Order of two Bloch levels at M in a square lattice with plane group p4

A particle in the infinite continuum has H = −∇² + V, with

V = 0.5 C₁ + C₂ − 0.3 C₃
C₁ = cos x + cos y
C₂ = cos x cos y
C₃ = cos(2x + y) + cos(x − 2y)

Lengths are in units of a/2π and energies of (2πħ/a)²/2m, for a square of side a. Reciprocal vectors G = (h, j) have integer entries, and |G|² = h² + j².

At Bloch vector k = (1/2, 1/2), sector A is odd under (x, y) → (−y, x). Sector B is even under (−y, x). Bound their lowest levels, E_A and E_B, and Δ = E_B − E_A.

Bounds are rounded outwards (lower ones down, upper ones up). Percentages and bounds on Δ come from the printed numbers.

Term by term V ≥ −(0.5×2 + 1×1 + 0.3×2) = −2.6, and subdividing the cell proves V ≥ v = −1.21.

Sector A has symmetrized waves of kinetic energy 0.5, 2.5, 2.5, …, of which eleven are needed.

function | kinetic energy t | mean square
f₁ = sin(x/2) sin(y/2) | 0.5 | 1/4
f₂ = cos(3x/2 + y/2) − cos(x/2 − 3y/2) | 2.5 | 1
f₃ = cos(3x/2 − y/2) − cos(x/2 + 3y/2) | 2.5 | 1
f₄ = sin(3x/2) sin(3y/2) | 4.5 | 1/4
f₅ = cos(5x/2 + y/2) − cos(x/2 − 5y/2) | 6.5 | 1
f₆ = cos(5x/2 − y/2) − cos(x/2 + 5y/2) | 6.5 | 1
f₇ = cos(5x/2 + 3y/2) − cos(3x/2 − 5y/2) | 8.5 | 1
f₈ = cos(5x/2 − 3y/2) − cos(3x/2 + 5y/2) | 8.5 | 1
f₉ = cos(7x/2 − y/2) − cos(x/2 + 7y/2) | 12.5 | 1
f₁₀ = sin(5x/2) sin(5y/2) | 12.5 | 1/4
f₁₁ = cos(7x/2 + 5y/2) − cos(5x/2 − 7y/2) | 18.5 | 1

C₁f₁ = −f₁ − (1/4) f₂ + (1/4) f₃
C₂f₁ = (1/4) f₁ + (1/8) f₂ − (1/8) f₃ + (1/4) f₄
C₃f₁ = −(1/4) f₂ − (1/2) f₄ + (1/4) f₅ − (1/4) f₇
Vf₁ = −0.25 f₁ + 0.075 f₂ + 0.4 f₄ − 0.075 f₅ + 0.075 f₇
C₁f₄ = −(1/4) f₂ + (1/4) f₃ − (1/4) f₇ + (1/4) f₈
C₂f₄ = (1/4) f₁ − (1/8) f₅ + (1/8) f₆ + (1/4) f₁₀
C₃f₄ = −(1/2) f₁ − (1/4) f₆ + (1/4) f₉ − (1/4) f₁₁
Vf₄ = 0.4 f₁ − 0.125 f₂ + 0.125 f₃ − 0.125 f₅ + 0.2 f₆ − 0.125 f₇ + 0.125 f₈ − 0.075 f₉ + 0.25 f₁₀ + 0.075 f₁₁

So f₁ has energy θ = 0.5 − 0.25 = 0.25, and squared couplings (after normalization) w₂ = 0.075²×4 = 0.0225, w₄ = 0.4² = 0.16, w₅ = 0.075²×4 = 0.0225 and w₇ = 0.075²×4 = 0.0225. Orthogonal to f₁ and f₄, H ≥ t + v ≥ 2.5 − 1.21 = 1.29. So E = 0.1772 is a lower bound if the Schur complement of H − E on f₁ and f₄ is nonnegative. Each other function lowers that by at most the product of its couplings over t + v − E, which leaves 1/4 × [[a, b], [b, c]], with
a = 0.0728 − 0.0225/1.1128 − 0.0225/5.1128 − 0.0225/7.1128 ≥ 0.04501
c = 4.3228 − 0.125/1.1128 − 0.2225/5.1128 − 0.125/7.1128 − 0.085/11.1128 − 0.0225/17.1128 ≥ 4.14041
|b| = |0.4 + 0.0375/1.1128 − 0.0375/5.1128 + 0.0375/7.1128| ≤ 0.43164
As a > 0 and ac ≥ b², E_A ≥ 0.1772. From above, f₁ + u f₄ has energy (0.25 + 0.8 u + 4.5 u²)/(1 + u²), and u = −0.093 gives E_A ≤ 0.2127.

Sector B starts at t = 0.5, 2.5, 2.5, …, of which ten are needed.

function | t | mean square
g₁ = cos(x/2) cos(y/2) | 0.5 | 1/4
g₂ = cos(3x/2 + y/2) + cos(x/2 − 3y/2) | 2.5 | 1
g₃ = cos(3x/2 − y/2) + cos(x/2 + 3y/2) | 2.5 | 1
g₄ = cos(3x/2) cos(3y/2) | 4.5 | 1/4
g₅ = cos(5x/2 + y/2) + cos(x/2 − 5y/2) | 6.5 | 1
g₆ = cos(5x/2 − y/2) + cos(x/2 + 5y/2) | 6.5 | 1
g₇ = cos(5x/2 + 3y/2) + cos(3x/2 − 5y/2) | 8.5 | 1
g₈ = cos(5x/2 − 3y/2) + cos(3x/2 + 5y/2) | 8.5 | 1
g₉ = cos(7x/2 + y/2) + cos(x/2 − 7y/2) | 12.5 | 1
g₁₀ = cos(5x/2) cos(5y/2) | 12.5 | 1/4

C₁g₁ = g₁ + (1/4) g₂ + (1/4) g₃
C₂g₁ = (1/4) g₁ + (1/8) g₂ + (1/8) g₃ + (1/4) g₄
C₃g₁ = (1/4) g₂ + (1/2) g₄ + (1/4) g₅ + (1/4) g₇
Vg₁ = 0.75 g₁ + 0.175 g₂ + 0.25 g₃ + 0.1 g₄ − 0.075 g₅ − 0.075 g₇
C₁g₃ = g₁ + (1/2) g₂ + g₄ + (1/2) g₆
C₂g₃ = (1/2) g₁ + (1/4) g₂ + (1/4) g₅ + (1/4) g₈
C₃g₃ = g₃ + (1/2) g₉ + g₁₀
Vg₃ = g₁ + 0.5 g₂ − 0.3 g₃ + 0.5 g₄ + 0.25 g₅ + 0.25 g₆ + 0.25 g₈ − 0.15 g₉ − 0.3 g₁₀

Here θ = 0.5 + 0.75 = 1.25, and w₂ = 0.175²×4 = 0.1225, w₃ = 0.25²×4 = 0.25, w₄ = 0.1² = 0.01, w₅ = 0.075²×4 = 0.0225 and w₇ = 0.075²×4 = 0.0225. Keeping g₁ and g₃, with E = 0.911 below 2.5 − 1.21:
a = 0.339 − 0.1225/0.379 − 0.01/2.379 − 0.0225/4.379 − 0.0225/6.379 ≥ 0.0029
c = 5.156 − 1/0.379 − 0.25/2.379 − 0.5/4.379 − 0.25/6.379 − 0.18/10.379 ≥ 2.2416
|b| = |1 − 0.35/0.379 − 0.05/2.379 + 0.075/4.379| ≤ 0.0727
As a > 0 and ac ≥ b², E_B ≥ 0.911. From above, g₁ + u g₃ has energy (1.25 + 2 u + 8.8 u²)/(1 + 4 u²), and u = −0.21 gives E_B ≤ 1.036.

So far 0.6983 ≤ Δ ≤ 0.8588, which already puts A lower. Now let P project on a sector's n functions of least kinetic energy, listed above or not. Ritz's upper bound ignores the rest. Schur's lower bound keeps the couplings to them, but lowers V to −1.21 among them. Aronszajn's lowers W = V + 1.21 ≥ 0 to WP(PWP)⁻¹PW, and also bounds the second level, which Temple's inequality needs.

sector | n | Ritz (upper) | Schur | Aronszajn | Temple | (upper − best lower)/splitting | time
A | 1 | 0.250 | 0.171 | 0.176 | 0.031 | 9.1% | 3 ms
A | 3 | 0.241 | 0.175 | 0.181 | 0.138 | 7.4% | 3 ms
A | 8 | 0.19258 | 0.19244 | 0.19244 | 0.19182 | 0.017% | 3 ms
A | 19 | 0.19245327 | 0.19245287 | 0.19245288 | 0.19244889 | 4.8×10⁻⁵% | 4 ms
B | 1 | 1.25 | 0.65 | 0.73 | −9.44 | 64% | 3 ms
B | 3 | 1.023 | 0.999 | 1.000 | 0.885 | 2.8% | 3 ms
B | 8 | 1.00566 | 1.00464 | 1.00467 | 0.99301 | 0.12% | 3 ms
B | 19 | 1.00475189 | 1.00475090 | 1.00475091 | 1.00472367 | 0.00012% | 4 ms

Hence 0.81229764 ≤ Δ ≤ 0.81229901, and A is lower. Among all the levels at this k (uncertified), E_A is band 3 and E_B is band 4.

First-order perturbation theory gives Δ = 1. Second order gives 0.25 − 0.0225/2 − 0.16/4 − 0.0225/6 − 0.0225/8 ≈ 0.192188 for A, which is provably too low, by about 0.033% of |Δ|. For B it gives 1.25 − 0.3725/2 − 0.01/4 − 0.0225/6 − 0.0225/8 ≈ 1.054688, which is provably too high, by about 6.1% of |Δ|.

Against E_A ≈ 0.1924529 (from a more precise calculation), at n = 8 the Ritz value, 0.1925763, is 0.0001234 too high and the Schur bound, 0.1924412, is 0.0000117 too low. The omitted part of the state has mean kinetic energy 14 and mean potential −0.1 (uncertified), where the bound assumes −1.21. Giving every omitted function the least of their kinetic energies, 12.5, makes the Schur bound 0.1924258, which multiplies its error by 2.3. Using the floor −2.6 instead makes the Schur bound 0.1924235, which multiplies its error by 2.5.